Bottom of the lowest band, from local energies, in a one-dimensional lattice with a centre of inversion

A particle in the infinite continuum has H = −∇² + V, where

V = −0.8 C₁ − 0.5 C₂ − 0.2 C₃
C₁ = cos x
C₂ = cos 2x
C₃ = cos 6x

Here x is the position times the lattice's wave number b, and energies are in units of ħ²b²/2m. Bound the least energy E₀, which is measured from V's mean.

Bounds are rounded outwards (lower ones down, upper ones up). Percentages come from the printed numbers.

Term by term, V ≥ v = −(0.8×1 + 0.5×1 + 0.2×1) = −1.5. To improve on E₀ ≥ −1.5, write H = (∇ + ∇S)†·(∇ + ∇S) + ε, with S real and periodic. Here ε = V + ∇²S − |∇S|² is the local energy of exp(−S). The first term is nonnegative and annihilates exp(−S), so min ε ≤ E₀ ≤ max ε (Barta).

Build S from C₁, C₂ and C₃. Each symmetrized wave C below has −∇²C = tC, so its coefficient in ∇Cᵢ·∇Cⱼ is that in CᵢCⱼ times (tᵢ + tⱼ − t)/2.

wave | t | size at most
C₁ | 1 | 1
C₂ | 4 | 1
C₃ | 36 | 1
C₄ = cos 3x | 9 | 1
C₅ = cos 4x | 16 | 1
C₆ = cos 5x | 25 | 1
C₇ = cos 7x | 49 | 1
C₈ = cos 8x | 64 | 1
C₉ = cos 12x | 144 | 1

C₁² = 1/2 + (1/2) C₂, so |∇C₁|² = 1/2 − (1/2) C₂
C₁C₂ = (1/2) C₁ + (1/2) C₄, so ∇C₁·∇C₂ = C₁ − C₄
C₁C₃ = (1/2) C₆ + (1/2) C₇, so ∇C₁·∇C₃ = 3 C₆ − 3 C₇
C₂² = 1/2 + (1/2) C₅, so |∇C₂|² = 2 − 2 C₅
C₂C₃ = (1/2) C₅ + (1/2) C₈, so ∇C₂·∇C₃ = 6 C₅ − 6 C₈
C₃² = 1/2 + (1/2) C₉, so |∇C₃|² = 18 − 18 C₉

For S = s₁C₁ + s₂C₂ + s₃C₃, ε has mean −0.5 s₁² − 2 s₂² − 18 s₃², and its terms include C₁ times −0.8 − s₁ − 2 s₁s₂, C₂ times −0.5 − 4 s₂ + 0.5 s₁² and C₃ times −0.2 − 36 s₃.

The coefficients −0.8, −0.125 and −1/180 would make ∇²S cancel V. Tuned for a term-by-term estimate, S = −0.85 C₁ − 0.034 C₂ − 0.005 C₃ gives
ε = −0.364012 − 0.0078 C₁ − 0.00275 C₂ − 0.02 C₃ + 0.0578 C₄ + 0.000272 C₅ − 0.0255 C₆ + 0.0255 C₇ + 0.00204 C₈ + 0.00045 C₉.
The waves add up to at most 0.1422 in size, so E₀ ≥ −0.507.

Tuned for the true minimum, S = −0.8 C₁ − 0.031 C₂ − 0.005 C₃ gives
ε = −0.322372 − 0.0496 C₁ − 0.056 C₂ − 0.02 C₃ + 0.0496 C₄ + 0.000062 C₅ − 0.024 C₆ + 0.024 C₇ + 0.00186 C₈ + 0.00045 C₉.
At x = 0, ε ≈ −0.396, and subdivision proves −0.399 ≤ ε ≤ −0.18 everywhere.

Since min ε is concave in S, it can be maximized numerically, and then proved by subdivision. The listed waves join S in order of their terms' sizes in the last ε above. The shortfall is measured from the upper end of −0.36525171 ≤ E₀ ≤ −0.36525170, which Ritz's method and a Schur complement give in 54 fully symmetric functions (the ground state is positive, so it has that symmetry).

waves in S | rounded coefficients of C₁, C₂, C₃ | E₀ ≥ | relative shortfall | time
C₁, C₂ and C₃ | −0.81, −0.031, −0.005 | −0.3955 | 8.3% | 9 ms
+ C₄, C₆ | −0.81, −0.045, −0.004 | −0.3783 | 3.6% | 14 ms
+ C₅, C₇, C₈, C₉ | −0.85, −0.031, −0.005 | −0.36549 | 0.065% | 27 ms
+ 9 more from the previous row's ε | −0.85, −0.031, −0.005 | −0.36525191 | 5.7×10⁻⁵% | 31 ms

Add one wave to C₁, C₂ and C₃ and optimize again. C₅ with a rounded coefficient of −0.0016 gives E₀ ≥ −0.3917 (removing 13% of the shortfall), C₆ with −0.00068 gives −0.3936 (6.3%), C₇ with 0.00062 gives −0.3775 (60%), C₈ with 0.00026 gives −0.3845 (36%) and C₉ with 2.7×10⁻⁵ gives −0.3944 (3.6%). C₄ removes little or nothing.

Second-order perturbation theory gives −0.8²×(1/2)/1 − 0.5²×(1/2)/4 − 0.2²×(1/2)/36 ≈ −0.3518, which is provably too high, by about 3.7% of |E₀|.